Bounds on the magnetization curve of the spin-1/2 Heisenberg antiferromagnet on the pendant-spin hyperhoneycomb lattice, J = (1, 1/2, 1/2)

Spins 1/2 sit on the infinite hyperhoneycomb lattice with one extra site hanging from every site. Its 3D cell has eight sites (A1 to A4, B1 to B4), and A2(0,1,0) is A2 shifted by (0,1,0) cells. Each cell's ten bonds form three symmetry classes:
class 1, J₁ = 1: A1–A3, A2–A4 (making dimers)
class 2, J₂ = 1/2: A1–A2, A1–A2(0,1,0), A3–A4(0,0,1), A3–A4(−1,0,1) (making chains)
class 3, J₃ = 1/2: A1–B1, A2–B3, A3–B4, A4–B2 (to the pendant sites, making dimers)
H = Σ J Sᵢ·Sⱼ − h Σ Sᶻᵢ counts each bond once, with ħ = 1. Bound the ground-state energy per site e at every h ≥ 0, and the field h* at which all spins become polarized.

Decimal bounds and ranges are rounded outwards (lower ends down, upper ends up). Gaps and the trial energy's size come from the rounded bounds.

Let c₁, c₂, c₃ be the mean of ⟨S·S⟩ over each class, and m that of ⟨Sᶻ⟩, which by site letter is m = (1/2)m(A) + (1/2)m(B). Then e = (1/4)c₁ + (1/4)c₂ + (1/4)c₃ − hm. A piece with total spin T has Tᶻ ≤ T, so any rising line under its levels, plotted against T, is an operator inequality in Tᶻ. Averaged over the piece's symmetry copies, it holds for these means in any state. S₁, S₂, … are a piece's spins as listed, and a sum of spins shares its letter with its quantum number.

The bond A1–A3 has levels −3/4, 1/4 at T = 0, 1, so c₁ ≥ max[−3/4, 2m(A) − 3/4].
The bond A1–A2 likewise gives c₂ ≥ max[−3/4, 2m(A) − 3/4].
The bond A1–B1 likewise gives c₃ ≥ max[−3/4, m(A) + m(B) − 3/4].
(a) On the three-arm star {A1, A2, A3, A2(0,1,0)}, K = S₂+S₃+S₄ and T = S₁+K give S₁·K = (1/2)T(T+1) − (1/2)K(K+1) − 3/8. Its lowest level for each T is −3/4, −5/4, 3/4 at T = 0, 1, 2, and Tᶻ averages to 4m(A). So
  c₁ + 2c₂ ≥ max[−5/4, 8m(A) − 13/4].
(b) The three-arm star {A1, A2, A3, B1} has the levels of (a), and Tᶻ averages to 3m(A) + m(B). So
  c₁ + c₂ + c₃ ≥ max[−5/4, 6m(A) + 2m(B) − 13/4].

Minimizing e under these, with c₁ ≤ 1/4, c₂ ≤ 1/4, c₃ ≤ 1/4, |m(A)| ≤ 1/2 and |m(B)| ≤ 1/2, gives a broken line:
h | optimal c₁, c₂, c₃ | optimal m(A), m(B) | e ≥
0 to 1 | −3/4, −1/4, −1/4 | 0, 1/2 | −5/16 − (1/4)h
1 to 5/2 | −5/12, −5/12, −1/12 | 1/6, 1/2 | −11/48 − (1/3)h
above 5/2 | 1/4, 1/4, 1/4 | 1/2, 1/2 | 3/16 − (1/2)h
As e is concave in h, and its slope is at least −1/2, only the corners need proof, each by a positive combination of the inequalities:
  h = 0: e = (1/4)(c₁ + c₂ + c₃) ≥ −5/16
  h = 1: e = (1/4)(−m(B)) + (1/8)(c₁ − 2m(A)) + (1/4)(c₃ − m(A) − m(B)) + (1/8)(c₁ + 2c₂) ≥ −1/8 − 3/32 − 3/16 − 5/32 = −9/16
  h = 5/2: e = (−m(B)) + (1/4)(c₁ − 2m(A)) + (1/4)(c₂ − 2m(A)) + (1/4)(c₃ − m(A) − m(B)) ≥ −1/2 − 3/16 − 3/16 − 3/16 = −17/16

Trial states give upper bounds. In the cone state the spins have azimuth 0° at A1, 180° at A2, 180° at A3, 0° at A4, 180° at B1, 180° at B2, 0° at B3, 0° at B4 in every cell, and one polar angle θ. So e ≤ −(3/16) sin²θ + (3/16) cos²θ − (1/2)h cos θ, which is least at cos θ = (2/3)h, up to 1.
State 1 has A1, A4, B3 and B4 down and the rest up: c₁ = −1/4, c₂ = −1/4, c₃ = −1/4 and m = 0, so e ≤ −3/16.
State 2 has each class-1 bond at its lowest level with T = Tᶻ = 0, and the other spins up: c₁ = −3/4, c₂ = 0, c₃ = 0 and m = 1/4, so e ≤ −3/16 − (1/4)h.
State 3 has all spins up: c₁ = 1/4, c₂ = 1/4, c₃ = 1/4 and m = 1/2, so e ≤ 3/16 − (1/2)h.

The pieces are added one at a time below. Gaps are relative to 0.187, the size of the trial energy at h = 0. The last column is what the inequalities allow once e is at most the trial energy, before that is rounded.
h | e ≥ from bonds | with (a) | with (b) | e ≤ | gap | m over its saturated value
0 | −0.563 | −0.438 | −0.313 | −0.187 (state 1) | 67% | ≤ 0.70
0.5 | −0.563 | −0.438 | −0.438 | −0.312 (state 2) | 67% | ≤ 0.75
1 | −0.688 | −0.563 | −0.563 | −0.437 (state 2) | 67% | 0.25 to 0.84
1.5 | −0.813 | −0.730 | −0.730 | −0.562 (state 3) | 90% | 0.33 to 1.00
2 | −0.938 | −0.896 | −0.896 | −0.812 (state 3) | 45% | 0.50 to 1.00

Above h = 5/2 the lower bound equals the polarized state's energy, so h* ≤ 5/2. The cone is lower than that state up to h = 3/2. Small tilts εu, with u = 8, −8, −8, 8, −1, −1, 1, 1 on A1, A2, A3, A4, B1, B2, B3, B4, do better. As Σ(uᵢ − uⱼ)² is 512, 1024 and 324 by class, they change a cell's energy by ε²/2 times hΣSᵢuᵢ² − ΣJSᵢSⱼ(uᵢ − uⱼ)² = 130h − 593/2, which is negative for h < 593/260. So 2.280 ≤ h* ≤ 2.500.